The order of the levels of a sum of two powers

In the continuum in three dimensions, H = −∇² + V(r) (ħ = 1, mass ½), with V(r) = r² − 4/√r. A level's label starts with its number of radial nodes plus one. In what order do the lowest levels come, and how short a proof does each step have?

Bounds are rounded outwards (lower ones down, upper ones up), and each staircase's heights away from the curve that it bounds, sometimes with an extra margin. Gaps between levels come from the printed numbers.

At a fixed energy ε, w = √r times the radial function obeys w″ = Qw in the variable ln r, with Q = (ℓ + ½)² + r²(V − ε). By Sturm's theorem its zeros count the sector's levels below ε, and raising Q can only remove zeros. So a staircase above Q can prove that one level is below ε, and a staircase below Q that the next is above. The table lists consecutive levels from a validated integration, with the running number of states, not counting spin. It then gives the uncertified kinetic energy, the gap to the next level, between the middles of their intervals and relative to the lower one's kinetic energy, a separating ε, and the fewest steps found for the two staircases, with at most 60 each and round radii.

level | E between | states | ⟨T⟩ | gap | ε | steps
1s | −1.324 and −1.323 | 1 | 2.19 | 129% | 0 | 7 + 3
1p | 1.503 and 1.504 | 4 | 2.99 | 62% | 2.1 | 12 + 9
2s | 3.358 and 3.359 | 5 | 3.99 | 13% | 3.7 | 60 + 26
1d | 3.883 and 3.884 | 10 | 3.92 | 49% | 4.8 | 8 + 10
2p | 5.803 and 5.804 | 13 | 4.93 | 6.4% | – | none found
1f | 6.119 and 6.120 | 20 | 4.88 | 32% | 6.6 | 14 + 19
3s | 7.682 and 7.683 | 21 | 5.93 | 6.5% | – | none found
2d | 8.066 and 8.067 | 26 | 5.89 | 3.7% | – | none found
1g | 8.286 and 8.287 | 35 | 5.85 | – | – | –

Three of these pairs of staircases are written out below. On a step of height ±k², let a be k times its length in ln r. Then y = w′/w becomes k(y + k tanh a)/(k + y tanh a) for +k², and k(y − k tan a)/(k + y tan a) for −k². A finite first step starts w at y = k, and the last step adds a zero if it's entered with y < −k. A wall is an infinitely high step, which starts w at zero or ends the count. Each row gives the radius where a step ends, its height (proved in interval arithmetic), a, the new y and the zeros so far. The proof itself uses unrounded a and y.

For 1p < 2.1, Q = 2.25 − 4r^(3/2) − 2.1r² + r⁴, and a staircase above Q must give at least one zero:
r | height | a | y | zeros
0.43 | 2.26 | – | 1.503 | 0
0.62 | 0.77 | 0.3211 | 1.159 | 0
0.77 | −0.36 | 0.1300 | 0.8628 | 0
0.91 | −1.34 | 0.1934 | 0.5551 | 0
1.05 | −2.27 | 0.2156 | 0.2083 | 0
1.2 | −3.15 | 0.2370 | −0.2143 | 0
1.75 | −3.95 | 0.7499 | −2.296 | 0
2 | −1.46 | 0.1613 | −3.608 | 0
2.25 | 3.75 | 0.2281 | −5.452 | 0
2.6 | 16.99 | 0.5959 | −11.07 | 0
3.4 | 86.54 | 2.496 | 10.88 | 1
∞ | wall | – | – | 1

For 2s > 2.1, Q = 0.25 − 4r^(3/2) − 2.1r² + r⁴, and a staircase below Q must give at most one zero:
r | height | a | y | zeros
0.091 | 0.12 | – | 0.3464 | 0
0.19 | −0.16 | 0.2945 | 0.1783 | 0
0.3 | −0.59 | 0.3508 | −0.09479 | 0
0.42 | −1.18 | 0.3655 | −0.5281 | 0
0.55 | −1.93 | 0.3746 | −1.263 | 0
0.75 | −3.22 | 0.5566 | −4.234 | 0
2.15 | −6.77 | 2.740 | −1.851 | 1
2.65 | −0.71 | 0.1762 | −3.287 | 1
∞ | 17.56 | – | k ≈ 4.190 | 1

For 1d < 4.8, Q = 6.25 − 4r^(3/2) − 4.8r² + r⁴, and a staircase above Q must give at least one zero:
r | height | a | y | zeros
0.77 | 6.26 | – | 2.502 | 0
1.05 | 1.06 | 0.3193 | 1.611 | 0
1.3 | −2.13 | 0.3117 | 0.8414 | 0
1.55 | −4.93 | 0.3905 | −0.06290 | 0
2.15 | −7.18 | 0.8768 | −3.378 | 0
2.55 | 1.04 | 0.1740 | −7.460 | 0
3.2 | 39.06 | 1.419 | 30.83 | 1
∞ | wall | – | – | 1

For 2p > 4.8, Q = 2.25 − 4r^(3/2) − 4.8r² + r⁴, and a staircase below Q must give at most one zero:
r | height | a | y | zeros
0.34 | 0.9 | – | 0.9487 | 0
0.51 | −0.4 | 0.2564 | 0.5619 | 0
0.66 | −1.8 | 0.3459 | 0.06805 | 0
0.8 | −3.3 | 0.3495 | −0.5859 | 0
0.95 | −5 | 0.3843 | −1.667 | 0
1.15 | −7.3 | 0.5162 | −4.924 | 0
2.4 | −12.6 | 2.612 | −1.569 | 1
2.7 | −7.1 | 0.3138 | −3.008 | 1
3.1 | 2.6 | 0.2228 | −4.491 | 1
∞ | 26.6 | – | k ≈ 5.158 | 1

For 1f < 6.6, Q = 12.25 − 4r^(3/2) − 6.6r² + r⁴, and a staircase above Q must give at least one zero:
r | height | a | y | zeros
0.85 | 12.26 | – | 3.501 | 0
1.1 | 4.87 | 0.5690 | 2.553 | 0
1.25 | 1.12 | 0.1353 | 2.035 | 0
1.4 | −1.21 | 0.1247 | 1.540 | 0
1.55 | −3.47 | 0.1896 | 1.021 | 0
1.7 | −5.55 | 0.2176 | 0.4561 | 0
1.85 | −7.33 | 0.2289 | −0.1682 | 0
2.3 | −8.63 | 0.6396 | −2.458 | 0
2.5 | −5.74 | 0.1998 | −3.715 | 0
2.7 | −0.46 | 0.05220 | −5.254 | 0
2.9 | 7.72 | 0.1985 | −7.483 | 0
3.2 | 26.63 | 0.5080 | −15.79 | 0
4 | 130.66 | 2.551 | 12.33 | 1
∞ | wall | – | – | 1

For 3s > 6.6, Q = 0.25 − 4r^(3/2) − 6.6r² + r⁴, and a staircase below Q must give at most two zeros:
r | height | a | y | zeros
0.043 | 0.2 | – | 0.4472 | 0
0.084 | 0.1 | 0.2118 | 0.3963 | 0
0.14 | −0.1 | 0.1615 | 0.2863 | 0
0.205 | −0.4 | 0.2412 | 0.1176 | 0
0.27 | −0.8 | 0.2463 | −0.1039 | 0
0.34 | −1.3 | 0.2628 | −0.4210 | 0
0.4 | −1.8 | 0.2180 | −0.7719 | 0
0.47 | −2.5 | 0.2550 | −1.357 | 0
0.56 | −3.4 | 0.3231 | −2.619 | 0
0.7 | −5.1 | 0.5039 | −10.72 | 0
1.1 | −10.9 | 1.492 | 1.308 | 1
1.3 | −14 | 0.6251 | −1.111 | 1
1.5 | −16.9 | 0.5883 | −4.701 | 1
2.55 | −21.6 | 2.466 | −0.5399 | 2
2.75 | −16.7 | 0.3086 | −1.923 | 2
3 | −10.8 | 0.2859 | −3.490 | 2
3.3 | 1 | 0.09531 | −5.080 | 2
3.8 | 22.9 | 0.6751 | −6.032 | 2
∞ | 83.8 | – | k ≈ 9.154 | 2